Weighted clusters for the SU(3) Heisenberg model on a four-coordinated trigonal net, J = (1, 1)

SU(3) spins, each with three colours, sit on an infinite four-coordinated trigonal net. Its 3D cell has six sites (A1 to A6), and A3(0,0,−1) is A3 shifted by (0,0,−1) cells. Each cell's twelve bonds form two symmetry classes:
class 1, J₁ = 1: A1–A3, A1–A3(0,0,−1), A2–A6, A2–A6(0,0,−1), A4–A5, A4–A5(0,0,−1) (making chains)
class 2, J₂ = 1: A1–A2, A1–A4(0,0,1), A2–A4, A3–A5(−1,0,0), A3–A6(−1,−1,0), A5–A6(0,−1,−1) (making chains)
H = Σ J Pᵢⱼ counts each bond once. Pᵢⱼ swaps two sites' colours. Bound the ground-state energy per site, e.

Bounds are rounded outwards (lower ones down, upper ones up), and a tiny safety margin can shift even round values. Unless stated otherwise, gaps and percentages come from the printed numbers.

Let p₁, p₂ be the means of ⟨P⟩ over each class. Then e = p₁ + p₂. The contents of Young diagrams with at most three rows show 2p₁ + 2p₂ ≥ −2 on a four-arm star (A1, A2, A3, A3(0,0,−1), A4(0,0,1)). Multiplying by 0.5 gives e ≥ −1.0000.

Any state bounds e from above. These repeat a unit along the given cell vectors, perhaps with commuting or disjoint gates on top, so that interval arithmetic can evaluate them on the infinite lattice.
optimized unit | repeated by | e ≤
six unentangled spins | (1,0,0) (0,1,0) (0,0,1) | 10⁻⁶
two 9-site clusters | (1,0,0) (0,1,0) (0,0,3) | −0.4542
one 10-site, one 9-site and one 5-site cluster joined by six 3-site and three 2-site gates | (1,2,1) (1,0,0) (0,0,2) | −0.5638

For Anderson's cluster bound, spread one cell's total couplings, 6 for p₁ and 6 for p₂, over the matching terms in a cluster, to make an operator W. Averaged over its symmetry copies, ⟨W⟩ = 6e in the ground state, so e ≥ λ/6 for its lowest eigenvalue λ. The weights can be tuned, and other terms added with weights that cancel over equivalent places, since neither changes that average. These are five of 38 clusters tried with tuned weights, each the best trade-off of bound and simplicity in its size range, except IV, picked as a weaker contrast:
I, A1 with its four neighbours: A1, A2, A4(0,0,1), A3, A3(0,0,−1)
II, a class-2 bond with its six neighbours: A1, A2, A4, A4(0,0,1), A6, A3(0,0,−1), A3, A6(0,0,−1)
III, a pentagon with four of its ten neighbours: A1, A2, A4, A5, A4(0,0,1), A1(0,0,−1), A2(0,0,1), A5(0,0,1), A5(0,0,−1)
IV, a class-2 bond with four of its six neighbours and three further sites: A1, A2, A4, A4(0,0,1), A5, A6, A3(0,0,−1), A3(1,1,0), A6(−1,−1,−1)
V, a pentagon with six of its ten neighbours: A1, A2, A4, A5, A4(0,0,1), A1(0,0,−1), A2(0,0,1), A5(0,0,1), A5(0,0,−1), A3(1,0,0), A6(0,−1,−1)

The table has certified lower bounds on e, with the number of free weights in brackets. The gap is from a row's best bound to the best trial state's energy, relative to 1.2305, that state's depth below the infinite-temperature energy 2/3.
cluster | sites | bonds by class | equal weights | tuned weights | added pair terms | added three-site terms | gap | seconds
I | 5 | 2+2 | −1.0001 | none free | none free | none free | 35% | <0.1
II | 8 | 4+3 | −1.1189 | −0.9909 (2) | −0.9696 (6) | −0.9656 (10) | 33% | 0.5
III | 9 | 4+5 | −1.0806 | −0.9817 (3) | −0.9789 (8) | −0.9747 (18) | 33% | 1
IV | 9 | 4+5 | −1.3983 | −1.2549 (3) | −1.2291 (7) | −1.1635 (14) | 49% | 1
V | 11 | 4+7 | −1.1277 | −0.9520 (4) | −0.9136 (15) | not run | 28% | 10
On V, tuned weights close 31% of the gap from −1.1277 and added pair terms 6.8%. The 8 sites of II beat the 9 of IV by 0.1979.

Number the sites of V from 1 to 11. Each row's terms share its weight evenly.
for | terms | equal weight | mean in a ground state of that W | tuned weight
p₁ | 3–4, 4–5 | 3 | −0.146 | 4.45
p₁ | 3–9, 5–8 | 3 | −0.901 | 1.55
p₂ | 1–2 | 6/7 | −0.912 | 0.48
p₂ | 1–5, 2–3 | 12/7 | −0.066 | 2.38
p₂ | 3–6, 5–7 | 12/7 | −0.781 | 1.64
p₂ | 4–10, 4–11 | 12/7 | −0.813 | 1.5
Equal weights let p₂ be −0.912 on 1–2 but −0.066 on the equivalent 1–5. Tuning gives these two terms the weights 0.48 and 1.2, and both means become −0.523 in a mixture of the tuned W's lowest states. For the Young diagrams [4,4,3], [5,3,3], [7,2,2], [6,3,2], [5,4,2], W's lowest levels are −5.7116, −5.6851, −5.5715, −5.5574, −5.4955, and no other sector goes below the least of them. With these rounded weights, interval Cholesky factorization proves W ≥ −5.7116, so e ≥ −0.9520.

That optimum still tells apart operators that the lattice makes equivalent. Added terms equalize the sets (a), (b) and (c) in turn, each the best of up to four tried, using seven of the eleven further free weights.
set | added terms | mean just before its turn | weight
(a) | P on 1–3, 2–5 | 0.359 | 0.147
(a) | P on 1–7, 2–6 | 0.040 | −0.07
(a) | P on 8–10, 9–11 | 0.167 | 0.146
(a) | P on 10–11 | −1.000 | −0.223
(b) | P on 1–4, 2–4 | 0.386 | 0.159
(b) | P on 3–11, 5–10 | 0.313 | −0.047
(b) | P on 6–9, 7–8 | 0.153 | −0.112
(c) | P on 1–8, 2–9 | 0.146 | −0.075
(c) | P on 3–10, 5–11 | 0.248 | −0.053
(c) | P on 4–6, 4–7 | 0.294 | 0.128
The six earlier weights are now 4.342, 1.658, 0.149, 1.718, 1.589, 2.544. With this rounding, W ≥ −5.4843, so e ≥ −0.9141, a gain of 0.0379. With unrounded weights, the three steps bring 93%, 5% and 3% of the gain (101% in all, owing to rounding). The table's −0.9136 comes from a separate certificate, with all 15 free weights tuned to seven decimals.

The best lower bound is the table's entry for V with added pair terms, whose certificate isn't printed. So −0.9136 ≤ e ≤ −0.5638, which is 0.5638 to 0.9136 below the unentangled state's 0.
uncertified mean | optimum of cluster V | best trial state | difference × coefficient in e
p₁ | −0.4556 | −0.2122 | 0.2434
p₂ | −0.4580 | −0.3517 | 0.1063
The last column adds up to 0.3497, which differs from cluster V's gap of 0.3498 owing to rounding.

Retuning cluster III, without added terms, at other values of J₂ gives these bounds, beside its uncertified means:
J₂ | e ≥ | p₁ | p₂
0.25 | −0.7558 | −0.74 | −0.08
0.5 | −0.7985 | −0.67 | −0.25
0.75 | −0.8762 | −0.61 | −0.36
1.25 | −1.1131 | −0.40 | −0.57
1.5 | −1.2595 | −0.36 | −0.60
2 | −1.5721 | −0.29 | −0.64
Used as a trial state at another J₂, the original ground state has energy e + (p₂)(J₂ − 1), which can't be below that row's bound. Since e ≤ −0.5638, J₂ = 0.25 gives p₂ ≤ (−0.7558 + 0.5638)/(−0.75) ≤ 0.256.